Be³⁺ in a spherical cavity with a Robin wall: local-energy bounds

In atomic units, H = −½∇² − 4/r acts in the 3D continuum region r < 1, with ∂ψ/∂r = −½ψ at r = 1. Bound E, the second level with ℓ = 0, from both sides. Levels are counted within that sector.

Bounds are rounded outwards (lower ones down, upper ones up). Gaps come from the printed numbers.

Put r = x and write the radial function as f(x). On 0 < x < 1,
  Hf = [−x f″ − 2f′ − 8f]/(2x).
The boundary condition is f′(1) = −½f(1). Any such f with one simple node and a bounded local energy e = Hf/f is the second eigenfunction of H − e, with eigenvalue 0, so E lies between the extremes of e. The node is put at x = 13/27. For e to stay finite, f needs f′(0) = −4f(0) (the cusp) and f″(13/27) = −(54/13)f′(13/27).

The simplest choice is f = 1610401 − 6441604x + 8908198x² − 5927202x³ + 1629315x⁴ = (13 − 27x)(123877 − 238225x + 190471x² − 60345x³). Then e = (−73706 − 158434x + 241380x²)/(123877 − 238225x + 190471x² − 60345x³), which is least near x = 0.65 and greatest at x = 1, so −2.27 ≤ E ≤ 660/1127.

Degree 7 allows:
  f = (13 − 27x)(4056 − 7800x + 7009x² − 4021x³ + 1656x⁴ − 491x⁵ + 81x⁶) = 52728 − 210912x + 301717x² − 241516x³ + 130095x⁴ − 51095x⁵ + 14310x⁶ − 2187x⁷,
  f′ = −210912 + 603434x − 724548x² + 520380x³ − 255475x⁴ + 85860x⁵ − 15309x⁶,
  f″ = 603434 − 1449096x + 1561140x² − 1021900x³ + 429300x⁴ − 91854x⁵,
  2x·Hf = −123006x + 484456x² − 669772x³ + 492090x⁴ − 192260x⁵ + 7992x⁶ + 17496x⁷,
  e = (−4731 + 8807x − 7469x² + 3414x³ − 304x⁴ − 324x⁵)/(4056 − 7800x + 7009x² − 4021x³ + 1656x⁴ − 491x⁵ + 81x⁶).
Expand both polynomials in x^j(1 − x)^(6 − j):
j | numerator | denominator | ratio
0 | −4731 | 4056 | −1.1664
1 | −19579 | 16536 | −1.1840
2 | −34399 | 28849 | −1.1924
3 | −33012 | 27135 | −1.2166
4 | −17771 | 14487 | −1.2267
5 | −4917 | 4130 | −1.1906
6 | −607 | 490 | −1.2388
The denominators are positive, so f has no other zero and e is a weighted mean of the ratios. Rows 6 and 0 prove −1.2388 ≤ E ≤ −1.1664.

The next level in the sector is Δ ≈ 17.7 higher. Polynomials that share a numerical solution's node, near x = 0.4820, are fitted to flatten e about its energy. Checked exactly, they give:
degree | lower | upper | gap/Δ | seconds
6 | −1.217 | −1.190 | 0.0015 | 0.01
8 | −1.20782 | −1.20770 | 6.8e-6 | 0.02
10 | −1.20775851 | −1.20775819 | 1.8e-8 | 0.03

At E ≈ −1.208 the eigenfunction's series begins 1 − 4x + 5.74x² − 4.63x³ + 2.54x⁴ − 1.05x⁵, and f/52728 begins 1 − 4x + 5.72x² − 4.58x³ + 2.47x⁴ − 0.969x⁵. The printed f of degree 7 has ⟨r⟩ ≈ 0.6728, against 0.6722 for the eigenfunction (both uncertified). Its bounds are 0.0041 Δ apart, while its mean energy is only 9.3e-7 Δ below E (from unrounded values). With the node held at 13/27, the fit of degree 10 gives only −1.224 ≤ E ≤ −1.173, a gap of 0.0029 Δ.

Local-energy bounds on the same level as the outer wall moves:
outer wall's r | lower | upper
0.7 | 4.083 | 4.084
0.9 | −0.252 | −0.251
1 | −1.208 | −1.207
1.3 | −2.260 | −2.259
The level crosses zero between r = 0.7 and 0.9.